A trapped particle with a non-parabolic dispersion

(a) A particle in three dimensions has the energy K + 9r², with ħ = 1 and K = 9p⁴/4 − 36p, where p is the size of its momentum. Enclose its lowest level with angular momentum ℓ = 1, written 9E₀.
(b) As in (a), with K = 9p⁴ − 36p.
(c) As in (a), with K = 81p⁴ − 36p.

Bounds are rounded outwards (lower ones down, upper ones up). Gaps and percentages come from the rounded numbers as printed.

(a) In momentum space the trap acts as the kinetic energy and K as the potential. Renaming p as r and dividing by 9 gives H = −∇² + V. Here V = r⁴/4 − 4r. Writing ψ = rYf(r), with Y a spherical harmonic, makes f a radial function in 5 dimensions, with ∇²f = f″ + 4f′/r and weight r⁴.

For real W(r), integrating ‖f′ + Wf‖² by parts gives H = A†A + U, with A = d/dr + W and U = V + div W − W², where div W = W′ + 4W/r (it is enough to treat f that vanish near r = 0). As A†A ≥ 0, E₀ ≥ inf U, and a number lies under U if the difference can be written with no negative term.

With W = ar², U = (1/4 − a²)r⁴ + (6a − 4)r, and inf U is largest near a = 0.448. For W = 7r²/16,
  div W = 21r/8 and W² = 49r⁴/256
  U = 15r⁴/256 − 11r/8
  U + 121/64 = 15r⁴/256 − 11r/8 + 121/64 = (r − 11/6)²(15r²/256 + 55r/256 + 1699/3072) + (29/768)(r − 11/12)² ≥ 0
so E₀ ≥ −121/64 > −1.891.

With W = br² + ar, U = (1/4 − b²)r⁴ − 2abr³ − a²r² + (6b − 4)r + 5a, and inf U is largest near a = −0.109 and b = 0.500. For W = r²/2 − r/8,
  div W = 3r − 5/8 and W² = r⁴/4 − r³/8 + r²/64
  U = r³/8 − r²/64 − r − 5/8
  U + 879/500 = r³/8 − r²/64 − r + 1133/1000 = (r − 17/10)²(r/8 + 209/720) + (343/2880)(r − 11/7)² ≥ 0
so E₀ ≥ −879/500 = −1.758.

With W = kr² + b + a/r, U = (1/4 − k²)r⁴ − 2bkr² + (−2ak + 6k − 4)r − b² + (4b − 2ab)/r + (3a − a²)/r², and inf U is largest near a = 0.0603, b = −0.237 and k = 0.500. For W = r²/2 − 7/30 + 3/(50r),
  div W = 3r − 14/(15r) + 9/(50r²) and W² = r⁴/4 − 7r²/30 + 3r/50 + 49/900 − 7/(250r) + 9/(2500r²)
  U = 7r²/30 − 53r/50 − 49/900 − 679/(750r) + 441/(2500r²)
  r²(U + 207/125) = 7r⁴/30 − 53r³/50 + 7207r²/4500 − 679r/750 + 441/2500 = (r − 9/5)²[(7/30)(r − 33/70)² + 107/63000] + r/3750 + 9/3125 ≥ 0
so E₀ ≥ −207/125 = −1.656.

Upper bound. The mean energy of any trial state is at least E₀. The state f = e^(−a²r²/2) has ⟨rⁿ⁺²⟩/⟨rⁿ⟩ = (n + 5)/(2a²) and ⟨r⟩ = 8/(3√π·a), and kinetic energy 5a²/2. So ⟨H⟩ = 5a²/2 + 35/(16a⁴) − 32/(3√π·a), which has a minimum near a = 0.948, and a = 1 gives E₀ ≤ 5/2 + 35/16 − 32/(3√π) = 75/16 − 32/(3√π) < −1.330.

So −1.656 ≤ E₀ ≤ −1.330, a gap of 10% of the height above the bottom of the well (3.13). Numerically (uncertified) E₀ ≈ −1.6346. On the same scale the lower bounds −1.891, −1.758 and −1.656 miss it by 8.2%, 3.9% and 0.68%, and the upper by 9.7%.

(b) Here V = r⁴ − 4r.

With W = ar, U = r⁴ − a²r² − 4r + 5a, and inf U is largest near a = 1.42. For W = 3r/2,
  div W = 15/2 and W² = 9r²/4
  U = r⁴ − 9r²/4 − 4r + 15/2
  U − 21/16 = r⁴ − 9r²/4 − 4r + 99/16 = (r² − 11/6)² + (17/12)(r − 24/17)² + 7/2448 ≥ 0
so E₀ ≥ 21/16 > 1.31.

Upper bound. The state f = e^(−a²r²/2) has ⟨rⁿ⁺²⟩/⟨rⁿ⟩ = (n + 5)/(2a²) and ⟨r⟩ = 8/(3√π·a), and kinetic energy 5a²/2. So ⟨H⟩ = 5a²/2 + 35/(4a⁴) − 32/(3√π·a), which has a minimum near a = 1.28, and a = 4/3 gives E₀ ≤ 40/9 + 2835/1024 − 8/√π < 2.70.

So 1.31 ≤ E₀ ≤ 2.70, a gap of 25% of the height above the bottom of the well (5.48). Numerically (uncertified) E₀ ≈ 2.479. On the same scale the lower bound misses it by 21%, and the upper by 4.0%.

(c) Here V = 9r⁴ − 4r.

With W = ar, U = 9r⁴ − a²r² − 4r + 5a, and inf U is largest near a = 3.34. For W = 3r,
  div W = 15 and W² = 9r²
  U = 9r⁴ − 9r² − 4r + 15
  U − 155/16 = 9r⁴ − 9r² − 4r + 85/16 = 9(r² − 5/8)² + (9/4)(r − 8/9)² + 11/576 ≥ 0
so E₀ ≥ 155/16 > 9.68.

With W = br² + a, U = (9 − b²)r⁴ − 2abr² + (6b − 4)r − a² + 4a/r, and inf U is largest near a = 0.881 and b = 2.96. For W = 44r²/15 + 9/10,
  div W = 88r/5 + 18/(5r) and W² = 1936r⁴/225 + 132r²/25 + 81/100
  U = 89r⁴/225 − 132r²/25 + 68r/5 − 81/100 + 18/(5r)
  r(U − 34/3) = 89r⁵/225 − 132r³/25 + 68r²/5 − 3643r/300 + 18/5 = (r − 3/4)²[(r − 2)²(89r/225 + 5053/3200) + 17179r²/28800 + 35r/288] + (1/32)(r − 6/5)² + 11r/19200 + 27/12800 ≥ 0
so E₀ ≥ 34/3 > 11.33.

Upper bound. The state f = e^(−a²r²/2) has ⟨rⁿ⁺²⟩/⟨rⁿ⟩ = (n + 5)/(2a²) and ⟨r⟩ = 8/(3√π·a), and kinetic energy 5a²/2. So ⟨H⟩ = 5a²/2 + 315/(4a⁴) − 32/(3√π·a), which has a minimum near a = 1.95, and a = 2 gives E₀ ≤ 10 + 315/64 − 16/(3√π) < 11.92.

So 11.33 ≤ E₀ ≤ 11.92, a gap of 4.5% of the height above the bottom of the well (13.1). Numerically (uncertified) E₀ ≈ 11.672. On the same scale the lower bounds 9.68 and 11.33 miss it by 15% and 2.6%, and the upper by 1.9%.